Shooting with a truncated series for a quadratic-plus-quartic potential in three dimensions

(a) A particle in three dimensions has H = −∇² + V with V = r⁴ + r²/2 (ħ²/2m = 1). E₀ is its lowest energy with angular momentum ℓ = 1. Enclose E₀ with a few terms of a Taylor series.
(b) As in (a), with ℓ = 3.

(a) Writing ψ = rYf(r), with Y a spherical harmonic, makes f a radial function in 5 dimensions, with ∇²f = f″ + 4f′/r and weight r⁴.

Solve (H − E)Pφ = 0 by a series P = Σcₙrⁿ with c₀ = 1, and cut it off, leaving (H − E)Pφ = Rφ. If P > 0 and R ≥ 0, Barta's inequality gives E₀ ≥ E. If R ≤ 0 up to a first zero of P, then Pφ cut off there is a trial state, and E₀ ≤ E.

With E = 7 and φ = e^(−5r²/4), n(n + 3)cₙ = (5n − 9/2)cₙ₋₂ − (23/4)cₙ₋₄ + cₙ₋₆. So c₂ = (11/2)/10 = 11/20, c₄ = (341/40 − 23/4)/28 = 111/1120 and c₆ = (5661/2240 − 253/80 + 1)/54 = 817/120960. Stopping there,
  P = 817r⁶/120960 + 111r⁴/1120 + 11r²/20 + 1 > 0
  R = 817r¹⁰/120960 + 29161r⁸/483840 + 53201r⁶/241920 ≥ 0
so E₀ ≥ 7.

With E = 8 and φ = e^(−5r²/4), n(n + 3)cₙ = (5n − 11/2)cₙ₋₂ − (23/4)cₙ₋₄ + cₙ₋₆. So c₂ = (9/2)/10 = 9/20, c₄ = (261/40 − 23/4)/28 = 31/1120 and c₆ = (217/320 − 207/80 + 1)/54 = −97/5760. Stopping there,
  P(3) = 1 + 81/20 + 2511/1120 − 7857/640 < 0
  −R = 97r¹⁰/5760 − 20081r⁸/161280 + 7799r⁶/26880 = (97/5760)r⁶(r² − 4)² + 183r⁸/17920 + 1669r⁶/80640 ≥ 0 up to r = 3
so E₀ ≤ 8.

So 7.00 ≤ E₀ ≤ 8.00, a gap of 13% of the height above the bottom of the well. Numerically (uncertified) E₀ ≈ 7.759. On the same scale the lower bound misses it by 9.8%, and the upper by 3.1%.

(b) Writing ψ = r³Yf(r), with Y a spherical harmonic, makes f a radial function in 9 dimensions, with ∇²f = f″ + 8f′/r and weight r⁸.

With E = 15 and φ = e^(−3r²/2), n(n + 7)cₙ = 6ncₙ₋₂ − (17/2)cₙ₋₄ + cₙ₋₆. So c₂ = 12/18 = 2/3 and c₄ = (16 − 17/2)/44 = 15/88. Stopping there,
  P = 15r⁴/88 + 2r²/3 + 1 > 0
  R = 15r⁸/88 − 413r⁶/528 + 97r⁴/66 = (15/88)r⁴(r² − 413/180)² + 108791r⁴/190080 ≥ 0
so E₀ ≥ 15.

With E = 33/2 and φ = e^(−r²), n(n + 7)cₙ = (4n − 13/2)cₙ₋₂ − (7/2)cₙ₋₄ + cₙ₋₆. So c₂ = (3/2)/18 = 1/12 and c₄ = (19/24 − 7/2)/44 = −65/1056. Stopping there,
  P(3) = 1 + 3/4 − 1755/352 < 0
  −R = 65r⁸/1056 − 631r⁶/2112 + 779r⁴/2112 = (65/1056)r⁴(r² − 631/260)² + 629r⁴/99840 ≥ 0 up to r = 3
so E₀ ≤ 33/2 = 16.5.

So 15.00 ≤ E₀ ≤ 16.50, a gap of 9.4% of the height above the bottom of the well. Numerically (uncertified) E₀ ≈ 15.931. On the same scale the lower bound misses it by 5.8%, and the upper by 3.6%.